Weighted clusters for the spin-1/2 XXZ model on a bond-depleted checkerboard lattice, J = (0.2, 1, −0.8, 1), Δ = −0.5

Spins 1/2 sit on an infinite checkerboard lattice with 1/6 of its bonds removed. Its 2D cell has four sites (A, B1, B2, C), and B1(−1,0) is B1 shifted by (−1,0) cells. Each cell's ten bonds form four symmetry classes:
class 1, J₁ = 0.2: A–B1, A–B1(−1,0), A–B2, A–B2(−1,0) (making one-dimensional strands)
class 2, J₂ = 1: B1–C, B1–C(1,0), B2–C(0,1), B2–C(1,1) (making one-dimensional strands)
class 3, J₃ = −0.8: B1–B2 (making dimers)
class 4, J₄ = 1: A–A(1,0) (making chains)
H = Σ J (SˣᵢSˣⱼ + SʸᵢSʸⱼ + Δ SᶻᵢSᶻⱼ) counts each bond once, with Δ = −0.5 and ħ = 1. Bound the ground-state energy per site, e.

Bounds are rounded outwards (lower ones down, upper ones up), and a tiny safety margin can shift even round values. Gaps and percentages come from the printed numbers.

Let t₁, t₂, t₃, t₄ be the means of ⟨SˣSˣ + SʸSʸ⟩ over each class and z₁, z₂, z₃, z₄ those of ⟨SᶻSᶻ⟩ over each class. Then e = 0.2 t₁ + t₂ − 0.2 t₃ + 0.25 t₄ − 0.1 z₁ − 0.5 z₂ + 0.1 z₃ − 0.125 z₄. One bond splits by its total Sᶻ, with levels −0.075, 0.125, −0.025 in class 1; −0.375, 0.625, −0.125 in classes 2 and 4; −0.5, 0.3, 0.1 in class 3. Term by term, e ≥ −0.075 − (5/4) × 0.375 − (1/4) × 0.5 > −0.6688.

Any state bounds e from above. These repeat a unit along the given cell vectors, perhaps with commuting or disjoint gates on top, so that interval arithmetic can evaluate them on the infinite lattice.
optimized unit | repeated by | e ≤
eight unentangled spins | (2,0) (0,1) | −0.3674
eight spins with 20 commuting gates exp(−iθSᶻSᶻ), one a bond, in local axes | (2,0) (0,1) | −0.3869
one 16-site and one 8-site cluster | (3,1) (3,−1) | −0.3863
one 16-site cluster joined by four 4-site gates | (2,1) (2,−1) | −0.3905

For Anderson's cluster bound, spread one cell's total couplings, 0.8 for t₁, 4 for t₂, −0.8 for t₃, 1 for t₄, −0.4 for z₁, −2 for z₂, 0.4 for z₃ and −0.5 for z₄, over the matching terms in a cluster, to make an operator W. Averaged over its symmetry copies, ⟨W⟩ = 4e in the ground state, so e ≥ λ/4 for its lowest eigenvalue λ. The weights can be tuned, and other terms added with weights that cancel over equivalent places, since neither changes that average. These are five of 38 clusters tried with tuned weights, each the best trade-off of bound and simplicity in its size range, except IV, picked as a weaker contrast:
I, B1 with four of its five neighbours and two further sites: B1, C, C(1,0), B2(0,−1), B1(0,−1), A, A(1,0)
II, B1 with its five neighbours and three further sites: B1, B2, C, C(1,0), B2(0,−1), A, A(1,0), A(−1,0), A(2,0)
III, a square with its eight neighbours: A, B1, C, B1(−1,0), A(1,0), A(−1,0), B2, B2(−1,0), B2(0,−1), B2(−1,−1), C(1,0), C(−1,0)
IV, a class-4 bond with six of its eight neighbours and four further sites: A, A(1,0), A(−1,0), A(2,0), B1(1,0), B1(−1,0), B2(1,0), B2(−1,0), C, C(1,0), C(0,1), C(1,1)
V, a square with its eight neighbours and two further sites: A, B1, C, B1(−1,0), B2, B2(−1,0), C(0,1), B2(0,−1), B2(−1,−1), A(0,−1), A(1,0), A(−1,0), C(1,0), C(−1,0)

The table has certified lower bounds on e, with the number of free weights in brackets. The gap is from a row's best bound to the best trial state's energy, relative to that energy's magnitude, 0.3905.
cluster | sites | bonds by class | equal weights | tuned weights | added pair terms | added four-site terms | gap | seconds
I | 7 | 2+4+1+1 | −0.4504 | −0.4440 (2) | none free | −0.4440 (3) | 14% | 0.2
II | 9 | 4+4+1+3 | −0.4417 | −0.4268 (6) | −0.4259 (10) | not run | 9.1% | 0.3
III | 12 | 8+8+2+2 | −0.4257 | −0.4131 (12) | −0.4113 (28) | not run | 5.3% | 3
IV | 12 | 8+4+2+3 | −0.4742 | −0.4730 (4) | −0.4723 (6) | not run | 21% | 0.9
V | 14 | 10+10+2+2 | −0.4287 | −0.4118 (16) | −0.4100 (44) | not run | 5.0% | 19
On V, tuned weights close 44% of the gap from −0.4287 and added pair terms 4.7%. The 9 sites of II beat the 12 of IV by 0.0464.

Number the sites of II from 1 to 9. Each row's terms share its weight evenly.
for | terms | equal weight | mean in a ground state of that W | tuned weight
t₁ | 1–6, 1–7 | 0.4 | −0.104 | 0.7
t₁ | 2–6, 2–7 | 0.4 | −0.113 | 0.1
t₂ | 1–3, 1–4 | 2 | −0.269 | 3.3
t₂ | 3–5, 4–5 | 2 | −0.330 | 0.7
t₃ | 1–2 | −0.8 | 0.369 | −0.8
t₄ | 6–7 | 1/3 | −0.106 | 0.9
t₄ | 6–8, 7–9 | 2/3 | −0.440 | 0.1
z₁ | 1–6, 1–7 | −0.2 | −0.003 | −0.3
z₁ | 2–6, 2–7 | −0.2 | −0.007 | −0.1
z₂ | 1–3, 1–4 | −1 | −0.040 | −1.8
z₂ | 3–5, 4–5 | −1 | −0.083 | −0.2
z₃ | 1–2 | 0.4 | −0.121 | 0.4
z₄ | 6–7 | −1/6 | −0.001 | −0.7
z₄ | 6–8, 7–9 | −1/3 | −0.191 | 0.2
Equal weights let t₄ be −0.440 on 6–8 but −0.106 on the equivalent 6–7. Tuning gives these two terms the weights 0.050 and 0.90, and both means become −0.342 in a mixture of the tuned W's lowest states. For total Sᶻ = 1/2, 3/2, 5/2, 7/2, 9/2, W's lowest levels are −1.7076, −1.6843, −1.5627, −1.3253, −0.6250. With these rounded weights, interval Cholesky factorization proves W ≥ −1.7076, so e ≥ −0.4269. The table's −0.4268 comes from a separate certificate, with the weights tuned to seven decimals.

That optimum still tells apart operators that the lattice makes equivalent. Added terms equalize the set below, the best of up to four tried, using one of the four further free weights.
added terms | mean beforehand | weight
SˣSˣ + SʸSʸ on 3–7, 4–6 | 0.021 | 0.18
SˣSˣ + SʸSʸ on 3–8, 4–9 | −0.025 | −0.18
The 14 earlier weights are now 0.66, 0.14, 3.34, 0.66, −0.8, 0.78, 0.22, −0.3, −0.1, −1.87, −0.13, 0.4, −0.56, 0.06. With this rounding, W ≥ −1.7035, so e ≥ −0.4259, a gain of 0.001.

The best lower bound is the table's entry for V with added pair terms, whose certificate isn't printed. So −0.4100 ≤ e ≤ −0.3905, which is 0.0231 to 0.0426 below the unentangled state's −0.3674. Diagonalizing 16 sites with periods (2,1) (2,−1) gives an uncertified −0.4064.
uncertified mean | optimum of cluster V | best trial state | difference × coefficient in e
t₁ | −0.0228 | −0.0319 | −0.0018
t₂ | −0.2801 | −0.2608 | 0.0193
t₃ | 0.3249 | 0.3182 | 0.0013
t₄ | −0.3415 | −0.2921 | 0.0124
z₁ | 0.0019 | 0.0013 | 0.0001
z₂ | −0.0401 | −0.0253 | −0.0074
z₃ | −0.0793 | −0.0731 | 0.0006
z₄ | −0.1051 | −0.0652 | −0.0050
The last column adds up to 0.0195, which is cluster V's gap.

Retuning cluster III, without added terms, at other values of Δ gives these bounds, beside some of its uncertified means:
Δ | e ≥ | z₁ | z₂ | z₃ | z₄
−1.1 | −0.4303 | 0.01 | 0.18 | −0.21 | 0.24
−0.9 | −0.4019 | 0.01 | −0.02 | −0.13 | −0.09
−0.7 | −0.4058 | 0.005 | −0.03 | −0.11 | −0.10
−0.3 | −0.4235 | 0.002 | −0.05 | −0.08 | −0.11
−0.1 | −0.4366 | −0.0002 | −0.06 | −0.07 | −0.12
0.3 | −0.4689 | −0.003 | −0.07 | −0.06 | −0.14
Used as a trial state at another Δ, the original ground state has energy e + (0.2 z₁ + z₂ − 0.2 z₃ + 0.25 z₄)(Δ + 0.5), which can't be below that row's bound. Since e ≤ −0.3905, Δ = 0.3 gives 0.2 z₁ + z₂ − 0.2 z₃ + 0.25 z₄ ≥ (−0.4689 + 0.3905)/0.8 ≥ −0.098 and Δ = −0.9 gives 0.2 z₁ + z₂ − 0.2 z₃ + 0.25 z₄ ≤ (−0.4019 + 0.3905)/(−0.4) ≤ 0.029.